Particular solutions in a convex pentagon

The vertices are A(0, 0), B(7, 0), C(7, 5), D(2, 5) and E(0, 1), anticlockwise. Enclose the lowest eigenvalues of the continuum −∇² with hard walls.

Bounds are rounded outwards (lower ones down, upper ones up), and the relative error ε is rounded up.

In polar coordinates about a corner, with θ = 0 on the next side and continuous across the polygon, write [ν] = J_ν(0.814r) sin νθ. If ν is a multiple of 180°/angle, this vanishes on both adjacent sides. The sum u of the terms below solves −∇²u = 0.814²u exactly, and is fitted to be small on the walls. Every fit starts from an accurate finite-element estimate of the level.

corner | angle | terms | r, θ at (4, 2.5) | value there
A | 90° | −0.84[2] − 1.2[4] | 4.717, 32.0° | −0.5456
B | 90° | 1.33[2] + 0.78[4] | 3.905, 50.2° | 0.5902
C | 90° | 0.37[2] + 1.44[4] | 3.905, 39.8° | 0.2563
D | 116.57° | 1.87[1.544] − 0.58[3.088] + 0.11[4.633] | 3.202, 65.2° | 0.9981
E | 153.43° | 0.01[1.173] + 0.19[2.346] − 1.58[3.519] | 4.272, 110.6° | −0.3052

side | u at its midpoint, corner by corner | proved bound on its size along the side
AB | −0.3407 + 0.0041 + 0.3258 = −0.0108 | 0.016
BC | −0.2788 + 0.2675 + 0.0161 = 0.0048 | 0.0091
CD | 0.1915 + 0.4792 − 0.6693 = 0.0014 | 0.0078
DE | −0.1361 − 0.4100 + 0.5482 = 0.0021 | 0.0045
EA | −0.1181 + 0.1275 − 0.0036 = 0.0058 | 0.0071

On the disc of radius 2.5 about (4, 2.5), the angular mean of u is 0.994 J₀(0.814r), whose square integrates to 0.994²π×2.5²(J₀² + J₁²), with J₀ = 0.204 and J₁ = 0.574 at the rim. So ‖u‖ ≥ 2.68. Then ε = (wall maximum)√area/‖u‖ ≤ 0.016√31/2.68 ≤ 0.034, and Moler–Payne puts a level between 0.814²/(1 ± ε), in [0.640, 0.686]. It is λ₁, since finite elements prove λ₂ ≥ 1.42. Longer sums, with the wavenumber refitted, give:

terms | relative error ε | lower | upper | time
16 | 0.0050 | 0.6601 | 0.6669 | 0.1 s
24 | 0.00036 | 0.66321 | 0.66370 | 0.2 s
32 | 4.0×10⁻⁵ | 0.663429 | 0.663483 | 0.2 s
40 | 6.1×10⁻⁶ | 0.6634519 | 0.6634600 | 0.3 s
48 | 1.6×10⁻⁶ | 0.6634548 | 0.6634571 | 0.2 s

With one corner left out and all 32 terms placed at the others, ε is 0.0081 without D (ν = 1.544), 0.0042 without E (ν = 1.173), 5.6×10⁻⁵ without A (ν = 2), 3.2×10⁻⁵ without C (ν = 2) and 2.7×10⁻⁵ without B (ν = 2).

Higher levels are enclosed in the same way, and numbered by finite-element bounds on their neighbours.

level | the one before ≤ | the next ≥ | ε, 48 terms | enclosure
2 | 0.664 | 1.85 | 1.8×10⁻⁵ | 1.430452 to 1.430504
3 | 1.44 | 2.44 | 7.0×10⁻⁵ | 1.86835 to 1.86862
4 | 1.87 | 2.86 | 6.2×10⁻⁵ | 2.47647 to 2.47679